How a Zeeman field on C3 polarizes the rest of cyclopentadienethione

Cyclopentadienethione, C₅H₄S, is the planar ring C(S)–CH–CH–CH–CH, numbered 1 to 5 in that order, with S6 on C1. The ring atoms lie on a circle in the yz plane, with z pointing from its centre to C1 and numbers increasing from +z towards +y, and outside bonds are radial. Its bonds, and their symmetric copies, are C1–C2 = 1.48, C2–C3 = 1.36, C3–C4 = 1.48, C1–S6 = 1.63 and C–H = 1.09 Å. Ĥ is the Coulomb Hamiltonian of 6 π electrons (44 more are frozen) in 6 orbitals: π₁² π₂² π₃² of Hartree–Fock (RHF) in cc-pVDZ, and the 3 virtual π combinations closest to the STO-3G space. Its rounded integrals define a finite-basis problem, not the continuum one. Energies are in Eh, with totals counted from E(RHF) = −589.152 Eh. The Fock levels are π₁ −0.519 (23% on C1), π₂ −0.373 (51% on S6), π₃ −0.331 (33% each on C2 and C5), π₄ 0.067 (33% on S6), π₅ 0.330 (35% on C1) and π₆ 0.341 (33% each on C3 and C4). Percentages are uncertified weights of orbitals on atoms and, below, of vectors in excitations i → a of the RHF determinant (only the largest are listed).

ψ is the lowest of 95 ¹A₁ states (in C₂v), with energy E₀. Let O_b be the π spin S_z on atom b, in Löwdin-orthogonalized projections of the valence STO-3G functions. Adding −εO_a to Ĥ, where a is C3, changes ⟨O_b⟩ by εR_b to first order. Bound R_b, first when b is C5. Bounds are rounded outwards. Widths are taken from the printed bounds; other table entries, intermediate steps and diagnostics use unrounded values.

As an exception, the self-response's ratio to the uncoupled one comes from the printed numbers. Its range is rounded outwards.

R_b = 2⟨f|K⁻¹|g⟩, where K = Ĥ − E₀, and f and g are O_aψ and O_bψ, both triplets. An untimed diagonalization, then verified, supplies ψ and the gap in K ⪰ Δ for each symmetry in which f has a part:
symmetry | states | lowest state | Δ | f consists of | ‖f‖ | ‖g‖ | ⟨f, g⟩
³A₁ | 93 | 83% π₂ → π₄ | 0.134 | 44% π₃ → π₆ and 17% π₂ → π₄ | 0.2771 | 0.2716 | −0.0695
³B₂ | 96 | 77% π₃ → π₄ | 0.124 | 34% π₁ → π₆ and 27% π₂ → π₆ | 0.3 | 0.3032 | 0.0767

For any x and y, with residuals r = f − Kx and s = g − Ky, J = ⟨f, y⟩ + ⟨x, s⟩ is off by ⟨r|K⁻¹|s⟩. As ‖2K⁻¹ − 1/Δ‖ ≤ 1/Δ, R_b lies in 2J + (⟨r, s⟩ ± ‖r‖‖s‖)/Δ, summed over symmetries (Barnsley–Robinson). With x = y = 0 this is (−0.06949 ± 0.2771×0.2716)/0.134 + (0.07666 ± 0.3000×0.3032)/0.124 ≈ [−1.20, 1.40]. Taking x = f/ω, with f's mean excitation energy ω = 0.220 and 0.272, and y likewise, gives 0.1124 + (−0.006458 ± 0.08337×0.1167)/0.134 + (0.02137 ± 0.1847×0.1702)/0.124 ≈ [−0.09, 0.57]. Later rows make J stationary in larger spaces: the span of O_cψ over all atoms c, or excitations of the determinant. Widths are relative to the uncertified R_b = 0.292.
x and y | dimension | ms | 2J | centre shift | ± | R_b | relative width | R_a
x = y = 0 | 0 | 2 | 0 | 0.1 | 1.295 | [−1.20, 1.40] | 890% | [0.00, 2.60]
x ∝ f, y ∝ g | 2 | 2 | 0.112 | 0.124 | 0.326 | [−0.09, 0.57] | 226% | [1.35, 2.02]
span of all O_cψ | 5 | 2 | 0.063 | 0.216 | 0.249 | [0.02, 0.53] | 175% | [1.45, 1.96]
singles | 9 | 2 | 0.179 | 0.304 | 1.285 | [−0.81, 1.77] | 884% | [1.19, 3.83]
up to doubles | 54 | 2 | 0.182 | 0.331 | 1.254 | [−0.75, 1.77] | 863% | [1.26, 3.84]
up to triples | 135 | 3 | 0.287 | 0.032 | 0.114 | [0.20, 0.44] | 82% | [1.68, 1.92]
up to quadruples | 180 | 4 | 0.289 | 0.026 | 0.082 | [0.23, 0.40] | 58% | [1.68, 1.86]

The 5 vectors made from the correlated ψ give an interval 4.9 times narrower than the 54 excitations of the determinant.

For all atoms, beside the uncertified sum over uncoupled RHF orbitals:
b | bonds from C3 | ⟨f, g⟩ | uncoupled | x ∝ f, y ∝ g | span of all O_cψ | up to quadruples | first of all the trial spaces to fix the sign
C3 | 0 | 0.1668 | 0.388 | [1.35, 2.02] | [1.45, 1.96] | [1.68, 1.86] | x ∝ f, y ∝ g
C2 | 1 | −0.1462 | −0.322 | [−1.84, −1.18] | [−1.81, −1.30] | [−1.71, −1.54] | x ∝ f, y ∝ g
C4 | 1 | −0.0132 | −0.013 | [−0.52, 0.15] | [−0.43, 0.08] | [−0.30, −0.12] | up to triples
C1 | 2 | 0.0078 | 0.005 | [0.07, 0.39] | [0.225, 0.292] | [0.22, 0.34] | x ∝ f, y ∝ g
C5 | 2 | 0.0072 | 0.010 | [−0.09, 0.57] | [0.02, 0.53] | [0.23, 0.40] | span of all O_cψ
S6 | 3 | −0.0224 | −0.068 | [−0.59, −0.38] | [−0.551, −0.464] | [−0.60, −0.46] | x ∝ f, y ∝ g

The signs provably alternate with the number of bonds. By the best bounds on R_a, the self-response is 4.32 to 4.80 times the uncoupled one.